Closed-form bounds for a benzenoid C₃₀H₁₆ hydrocarbon of eight rings in the Hubbard model

The molecule is C₃₀H₁₆, with the SMILES c1ccc2c(c1)ccc1c2cc2ccc3cc4cccc5ccc6cc1c2c3c6c54. Its 30 carbons, numbered in that order, have one π orbital each, and the 37 bonds are 1–2–3–4–5–6, 7–8–…–30, 1–6, 4–10, 5–7, 9–26, 12–27, 15–28, 17–30, 21–30 and 24–29. The Hamiltonian is H = −t Σ hᵢⱼ + U Σ nᵢ↑nᵢ↓, where hᵢⱼ = Σσ (c†ᵢσ cⱼσ + h.c.) hops along a bond. Here t = 1 and U = 8, so energies are in units of t.

We bracket E₀, the lowest energy of this finite lattice model with 30 π electrons, from the bond graph and its spectrum. Working figures are rounded, while bounds come from interval arithmetic.

Bounds are rounded outwards (lower ones down, upper ones up), and working figures to the nearest. Gaps and percentages come from the printed bounds, and a percentage after “at least” is rounded down.

The graph is bipartite, with the 15 atoms 1, 3, 5, 8, 10, 12, 14, 16, 18, 20, 22, 24, 26, 28 and 30 on one sublattice and 15 on the other, so by Lieb's theorem the ground state has spin 0. Its adjacency matrix A has no zero eigenvalues, and the eigenvalues are ±x, where y = x² solves y¹⁵ − 37y¹⁴ + 608y¹³ − … − 676 = 0. So x = 2.65337, 2.42695, 2.17459, 1.97473, 1.79841, 1.62863, 1.41421, 1.37619, 1.21319, 1.14689, 1.04486, 0.82346, 0.74685, 0.68844 and 0.26796. Dropping the repulsion gives E₀ ≥ −2Σx ≥ −42.758.

Langer and Mattis's bound splits H − 60 by spin, into two copies of Tσ + 2Σsᵢ(nᵢσ − ½), where Tσ is one spin's hopping and sᵢ = 2nᵢ,−σ − 1 = ±1 is conserved. With s the diagonal matrix of those signs, each is at least −½tr√(A² + 4 − 2(As + sA)). Changing sign on one sublattice reverses only the last term, so by concavity it can be dropped:
E₀ ≥ 60 − tr√(A² + 4) ≈ 60 − 2(3.3227 + 3.1449 + 2.9545 + 2.8106 + 2.6897 + 2.5792 + 2.4495 + 2.4277 + 2.3392 + 2.3055 + 2.2565 + 2.1629 + 2.1349 + 2.1152 + 2.0179) = −15.4218, and the certified bound is E₀ ≥ −15.422.

Counting closed walks avoids the eigenvalues. From tr A² = 74, Jensen's inequality gives E₀ ≥ 60 − 30√(37/15 + 4) ≥ −16.289. The graph has 37 bonds, 58 two-bond paths, 92 three-bond paths, 14 three-armed stars and eight 6-cycles, so tr A⁴ = 2×37 + 4×58 = 306 and tr A⁶ = 2×37 + 12×58 + 6×92 + 12×14 + 12×8 = 1586. The Gauss rule with these moments of y = x² has nodes at the roots of 463y² − 3117y + 2966, 1.147 and 5.585, with weights 21.080 and 8.920. It can only overestimate √(y + 4), whose fourth derivative is negative, so E₀ ≥ −15.441, which recovers 98% of the 0.867 that Jensen lost.

For upper bounds, let the two spins fill the negative levels of −A with opposite staggered potentials ±Δ. At Δ = 3.7, with ω = √(x² + Δ²), each eigenvalue ±x contributes −x²/ω to the hopping energy and Δ/ω to the total staggered moment.

x | eigenvalues | ω | x²/ω | Δ/ω
2.65337 | 2 | 4.55306 | 1.54629 | 0.81264
2.42695 | 2 | 4.42494 | 1.33111 | 0.83617
2.17459 | 2 | 4.29172 | 1.10185 | 0.86213
1.97473 | 2 | 4.19399 | 0.92980 | 0.88221
1.79841 | 2 | 4.11391 | 0.78618 | 0.89939
1.62863 | 2 | 4.04258 | 0.65612 | 0.91526
1.41421 | 2 | 3.96106 | 0.50491 | 0.93409
1.37619 | 2 | 3.94764 | 0.47975 | 0.93727
1.21319 | 2 | 3.89382 | 0.37799 | 0.95022
1.14689 | 2 | 3.87367 | 0.33956 | 0.95517
1.04486 | 2 | 3.84470 | 0.28396 | 0.96236
0.82346 | 2 | 3.79053 | 0.17889 | 0.97612
0.74685 | 2 | 3.77462 | 0.14777 | 0.98023
0.68844 | 2 | 3.76350 | 0.12593 | 0.98313
0.26796 | 2 | 3.70969 | 0.01936 | 0.99739

The hopping energy is −17.61894, and the moment per atom is m = 0.925585. Each atom's double occupancy is (1 − mᵢ²)/4, and uneven moments only lower the total, so this spin-density wave's repulsion is at most 60(1 − m²) ≈ 8.59754, and E₀ ≤ −9.021. A self-consistent unrestricted determinant reaches −9.032, with |n↑ − n↓| = 0.94 (1, 2, 3, 6, 7, 8, 11, 13, 14, 16, 18, 19, 20, 22, 23, 25) and 0.91 (4, 5, 9, 10, 12, 15, 17, 21, 24, 26, 27, 28, 29, 30) on the atoms in brackets.

A product of singlets puts the six-electron ground state on the hexagons {1, 2, 3, 4, 5, 6}, {9, 10, 11, 12, 26, 27} and {15, 16, 17, 28, 29, 30} (at most −2.0481 each) and the two-electron one on 7–8, 13–14, 18–19, 20–21, 22–23 and 24–25 (4 − √20 = −0.47214 each). The other 13 bonds average to zero, so E₀ ≤ −8.977.

With the unrestricted determinant, −15.422 ≤ E₀ ≤ −9.032, a gap of 71% of that state's binding energy from separate atoms. A matrix-product state of bond dimension 200 reaches −11.428, so at least 37% of that gap is on the upper side. Redoing the closed-form constructions at other U, with Δ retuned (to 0, the free determinant, for U ≤ 2), gives:

U | E₀ ≥ | ≤ spin-density wave | ≤ product of singlets | gap to the best of these
0.5 | −39.235 | −39.007 | −32.418 | 0.58%
1 | −36.133 | −35.257 | −29.172 | 2.5%
2 | −30.966 | −27.757 | −23.644 | 12%
4 | −23.605 | −16.896 | −15.976 | 40%
16 | −8.732 | −4.595 | −4.658 | 87%